Two-mode Dicke model of 2 + 1 qubits

Qubits with Pauli matrices X, Y, Z form groups of N = 2 and 1, and Σₛ sums over group s. They couple to two untruncated modes through q = a + a†, q′ = b + b† and yₛ = ΣₛXᵢ/√Nₛ. In units of a's quantum,
H = a†a + 4b†b + 0.25Σ₁Zᵢ + 2Σ₂Zᵢ + 0.5qy₁ + 0.3qy₂ − 0.25q′y₁ + 0.2q′y₂.
Enclose the ground energy E over all spin sectors, and ⟨q²⟩.

Bounds are rounded outwards (lower ones down, upper ones up), and product states' energies are rounded up. Gaps come from the printed numbers.

With |A|² = A†A, a†a = |a − a†|²/4 + q²/4 − 1/2, so the commuting coordinates x = (q, q′, y₁, y₂) have the potential xᵀKx/4, with K = [1, 0, 1, 0.6; 0, 4, −0.5, 0.4; 1, −0.5, 0, 0; 0.6, 0.4, 0, 0]. The qubits' splittings are Δ = 0.5, 4. If each group were an oscillator (Holstein–Primakoff), the squared frequencies would be the eigenvalues of diag(1, 4, 0.5, 4)(K + diag(0, 0, 0.5, 4)), so z⁴ − 33.25z³ + 291.25z² − 276.9z − 74.48 = 0 and z ≈ −0.218, 1.34, 14.5, 17.7. A negative root means that ⟨X⟩ = 0 is unstable at large N, so there is no estimate. A product state with ⟨X⟩ = 0.9, 0.19, and each mode in its best Gaussian state, gives E ≤ −2.681. Ritz's method on 2976 permutation-symmetric states about ⟨X⟩ = 0 gives E ≤ −2.802, a gain of C ≈ 0.121.

From below, subtract |A|²/4 for one operator A on each mode and each qubit, as if the ground state were a Gaussian in x.
For a: A = (a − a†) + 0.902q − 0.001q′ + 0.878y₁ + 0.125y₂. Its commutator leaves (0.902 − 1)/2 = −0.049.
For b: A = 2(b − b†) − 0.002q + 1.996q′ − 0.233y₁ + 0.101y₂. Its commutator leaves (3.992 − 4)/2 = −0.004.
For a qubit of group 1: A = −icY + 1.095(X − y₁/√2) + (0.355q − 0.047q′ + 0.607y₁ − 0.008y₂)/√2. Its own X has the weight 1.095 + (0.607 − 1.095)/2 = 0.851, so c = 0.5/0.851 ≈ 0.58754 makes the commutator supply 0.25Z. In the sum over the group, Σ(X − y/√N)² = N − y² and its cross terms cancel, so the group costs 2(c² + 1.095²)/4 ≤ 0.773.
For the single qubit: A = −icY + 0.242q + 0.097q′ − 0.04y₁ + 2.024y₂, with c = 4/2.024. Adding 2.032²(y₂² − 1)/4 = 0 makes its cost (c² + 2.032²)/4 ≤ 2.009.
Let W's rows be the linear forms in x that end each A. What is left of K is
K + diag(0, 0, 1.095², 2.032²) − WᵀW = [0.001803, −0.001895, 0.001773, 0.000484; −0.001895, 0.004365, −0.001645, 0.001825; 0.001773, −0.001645, 0.003803, −0.000401; 0.000484, 0.001825, −0.000401, 0.006558].
That is positive semidefinite, with the nonzero pivots 0.0018, 0.0024, 0.0020, 0.0035, so E ≥ −0.049 − 0.004 − 0.773 − 2.009 = −2.835.

With more digits, and with parts of W left out:
restriction | lower bound | gap/C | time
no x in the modes' A (adiabatic) | −5.182 | 20 | 20 ms
W diagonal | −3.830 | 8.5 | 20 ms
no q or q′ in the qubits' A | −2.959 | 1.3 | 20 ms
no y in the modes' A | −3.133 | 2.7 | 20 ms
no restriction | −2.830 | 0.23 | 20 ms

Re-optimized squares give H + 0.05q² ≥ −2.715 and H − 0.05q² ≥ −3. Subtracting E ≤ −2.802 and dividing shows 1.74 ≤ ⟨q²⟩ ≤ 3.96 in the ground state, where a's vacuum has 1.

With one thing changed, and C taken afresh in each row:
change | product state's ⟨X⟩ | its energy | oscillator estimate | E | gap/C
mode–qubit couplings × 0.25 | 0, 0 | −2.500000 | −2.513256 | [−2.513046, −2.513014] | 0.0025
× 0.5 | 0, 0 | −2.50000 | −2.56238 | [−2.55661, −2.55585] | 0.014
× 0.75 | 0.596, 0.069 | −2.5121 | unstable | [−2.6488, −2.6422] | 0.051
× 1.5 | 0.984, 0.473 | −3.466 | unstable | [−3.591, −3.522] | 1.2
× 2 | 0.996, 0.729 | −4.863 | unstable | [−4.975, −4.901] | 1.9
each N × 4 | 0.9, 0.19 | −10.727 | unstable | [−10.859, −10.784] | 1.3
each N × 20 | 0.9, 0.19 | −53.638 | unstable | [−53.762, −53.689] | 1.4